Entropy of the hard-core lattice gas on the hyperhoneycomb lattice

The infinite hyperhoneycomb lattice has sites A, B, C and D in each cell (x,y,z). The bonds are A–B, A–B(0,−1,0), A–D(0,0,−1), B–C, C–D, C–D(−1,0,0) and their translates, where a bare letter means cell 0. Each site holds n = 0 or 1 particles. The Boltzmann weight has a factor (1 − nᵢnⱼ) for each bond. Z sums these weights on a box of N sites with free boundaries. Bound p = lim (ln Z)/N, the entropy per site.

Bounds are rounded outwards (lower ones down, upper ones up), and the gaps between them come from the printed numbers.

Give the states 0, 1 independent probabilities (1, 0) on A and C; (1/2, 1/2) on B and D, which breaks no exclusion. No state has an entropy above p, so p ≥ 0.3465.

Order the sites by z, then y, then x, then letter, and write the weight as a product of one factor W per site, which depends on that site and on a few earlier ones, its shield. Summing over the last site turns its W into a number R(shield), and so on backwards, so each site multiplies Z by between min R and max R. Moving a positive factor from some sites in one W to their translates in another leaves p unchanged, and can make R more even. Each site is numbered 0, and its shield 1, 2, … is the first k of its list, but always includes those before the semicolon, with which it interacts.
A: B(0,−1,0), D(0,0,−1); D(−1,0,0), D(0,1,−1), D(0,2,−1), D(1,1,−1), D(0,−1,0), B(1,−1,0), D(1,0,−1), D(0,3,−1)
B: A; D(−1,0,0), D(0,1,−1), D(0,2,−1), D(1,1,−1), D(0,−1,0), B(1,−1,0), D(1,0,−1), D(0,3,−1), D(1,2,−1)
C: B, D(−1,0,0); D(0,−1,0), D(1,1,−1), B(1,−1,0), D(1,0,−1), D(1,−1,0), D(2,1,−1), D(1,2,−1), D(0,−2,0)
D: C; D(0,−1,0), D(1,1,−1), B(1,−1,0), D(1,0,−1), D(1,−1,0), D(2,1,−1), D(1,2,−1), D(0,−2,0), B(2,−1,0)
States that break an exclusion within the shield cannot occur, and are left out.

With nothing moved, only the sites that interact with site 0 matter.
A: W = (1 − n₀n₁)(1 − n₀n₂), so R(00) = 2, R(01) = R(10) = R(11) = 1.
B: W = (1 − n₀n₁), so R(0) = 2, R(1) = 1.
C: W = (1 − n₀n₁)(1 − n₀n₂), so R(00) = 2, R(01) = R(10) = R(11) = 1.
D: W = (1 − n₀n₁), so R(0) = 2, R(1) = 1.
Hence 1 × 1 × 1 × 1 ≤ e^(4p) ≤ 2 × 2 × 2 × 2, and 0.000 ≤ p ≤ 0.694.

At k = 1, move factors from 1 of A to 0 of B; 2 of A to 0 of D; 1 of B to 0 of A; 1 of C to 0 of B; 2 of C to 0 of D and 1 of D to 0 of C.
A: W = (1 − n₀n₁)(1 − n₀n₂) · (9/7)^(n₁ + n₂) · (5/8)^n₀, so R(00) = 1 + 5/8 = 13/8, R(01) = R(10) = 9/7, R(11) = 81/49.
B: W = (1 − n₀n₁) · (7/9)^(2n₀) · (8/5)^n₁, so R(0) = 1 + 49/81 = 130/81, R(1) = 8/5.
C: W = (1 − n₀n₁)(1 − n₀n₂) · (9/7)^(n₁ + n₂) · (5/8)^n₀, so R(00) = 1 + 5/8 = 13/8, R(01) = R(10) = 9/7, R(11) = 81/49.
D: W = (1 − n₀n₁) · (7/9)^(2n₀) · (8/5)^n₁, so R(0) = 1 + 49/81 = 130/81, R(1) = 8/5.
Hence 9/7 × 8/5 × 9/7 × 8/5 ≤ e^(4p) ≤ 81/49 × 130/81 × 81/49 × 130/81, and 0.360 ≤ p ≤ 0.488.

At k = 2, move factors from 1 of A to 0 of B; 2 of A to 0 of D; 1 of B to 0 of A; 2 of B to 0 of D; 1 of C to 0 of B; 2 of C to 0 of D; 1 of D to 0 of C and 1,2 of C to 0,2 of B.
A: W = (1 − n₀n₁)(1 − n₀n₂) · (14/11)^(n₁ + n₂) · (8/13)^n₀, so R(00) = 1 + 8/13 = 21/13, R(01) = R(10) = 14/11, R(11) = 196/121.
B: W = (1 − n₀n₁) · (11/14)^n₀ · (13/8)^n₁ · (10/11)^n₂ · (3/5)^(n₀ − n₀n₂), so R(00) = 1 + 33/70 = 103/70, R(01) = 10/11 + 5/7 = 125/77, R(10) = 13/8, R(11) = 65/44.
C: W = (1 − n₀n₁)(1 − n₀n₂) · (5/3)^(n₁ − n₁n₂ + n₂) · (17/26)^n₀, so R(00) = 1 + 17/26 = 43/26, R(01) = R(10) = R(11) = 5/3.
D: W = (1 − n₀n₁) · (11/14)^n₀ · (11/10)^n₀ · (3/5)^n₀ · (26/17)^n₁, so R(00) = R(01) = 1 + 363/700 = 1063/700, R(10) = R(11) = 26/17.
Hence 14/11 × 103/70 × 43/26 × 1063/700 ≤ e^(4p) ≤ 196/121 × 13/8 × 5/3 × 26/17, and 0.387 ≤ p ≤ 0.476.

Next, arbitrary moved factors are optimized for each side separately, the lower one by a local search. The upper bound is then the Markov entropy decomposition, which replaces the entropy per site by that of a site given its shield. Gaps are relative to Δ ≈ 0.436, the midpoint of the best bounds.
k | shield states | p ≥ | p ≤ | gap/Δ | time
1 | 12 | 0.421 | 0.482 | 14% | 0.1 s
2 | 16 | 0.421 | 0.462 | 9.4% | 0.1 s
3 | 32 | 0.426 | 0.441 | 3.4% | 0.1 s
4 | 64 | 0.4331 | 0.4389 | 1.3% | 0.2 s
6 | 256 | 0.4346 | 0.4365 | 0.44% | 0.3 s
8 | 1,024 | 0.4349 | 0.4362 | 0.30% | 1 s
10 | 4,096 | 0.43516 | 0.43585 | 0.16% | 18 s

The Bethe approximation, 0.43543, is not excluded by the bounds. At k = 6, the upper bound is 0.694 with nothing moved, 0.4813 with one-site factors, 0.4381 with pairs and 0.4365 with triples, as with all factors.

The local distribution that attains the k = 10 upper bound has, uncertified, ⟨nᵢ⟩ = 0.242, against 0.250 in the product state. With an added weight w^(nᵢ) for each site, w = 10/11 gives p ≤ 0.41312 and w = 11/10 gives p ≤ 0.45931. As p is convex in ln w, with slope ⟨nᵢ⟩, chords to p ≥ 0.43516 prove 0.231 ≤ ⟨nᵢ⟩ ≤ 0.254, averaged over sites.